A wire with two sharp bends

A hard-walled strip of width 1 has mitred corners. Its centre line comes from infinity, turns 120° left at A, runs 2.5, turns 75° right at B, and goes on for ever. Bound the eigenvalues λₙ of −∇² below the continuum's edge π².

Bounds are rounded outwards (lower ones down, upper ones up). Gaps and binding energies come from the printed numbers.

A 60° sector of radius 2 fits into the outer corner at A, out to the inner corner. The first zero of J₃ is below 6.381, so λ₁ ≤ (6.381/2)² ≤ 10.18, too high to show binding.

Let the two leads start 1/4 beyond the first and last inner corners. Cut each lead off. A hard wall at the cut raises the levels. A Robin wall with the coefficient κ = √(t − ε), where t is that lead's threshold, can only lower any level that lies below the energy ε. With ε at the edge, finite elements (Lehmann–Goerisch from below, Ritz from above) bracket the count:

lead kept, in widths | Robin levels ≥ | hard levels ≤ | count | time
0 | 7.486, 9.301, 13.14 | 8.548, 11.24 | 1 to 2 | 0.5 s
1/2 | 7.793, 9.467, 11.86 | 8.042, 10.28 | 1 to 2 | 0.6 s
3/2 | 7.896, 9.584, 10.52 | 7.918, 9.800, 12.04 | 2 | 0.2 s

Putting ε at each level gives the lower bounds below, and trial tails that decay at the rate κ give the upper ones. Binding is the edge minus the upper bound.

n | κ | lower | upper | binding/edge | gap/binding
1 | 1.399 | 7.9039 | 7.9088 | 19.9% | 0.25%
2 | 0.4607 | 9.65662 | 9.65715 | 2.15% | 0.25%

So exactly two levels lie below the edge. By the same method, a lone bend has its lowest level in [9.5159, 9.5166] at 75° and [7.9131, 7.9186] at 120°. So by the upper bounds λ₁ binds 1.01 times as strongly as the sharpest bend alone. The table gives the trial probabilities (uncertified).

n | AB | both ends
1 | 50.3% | 49.7%
2 | 31.0% | 69.0%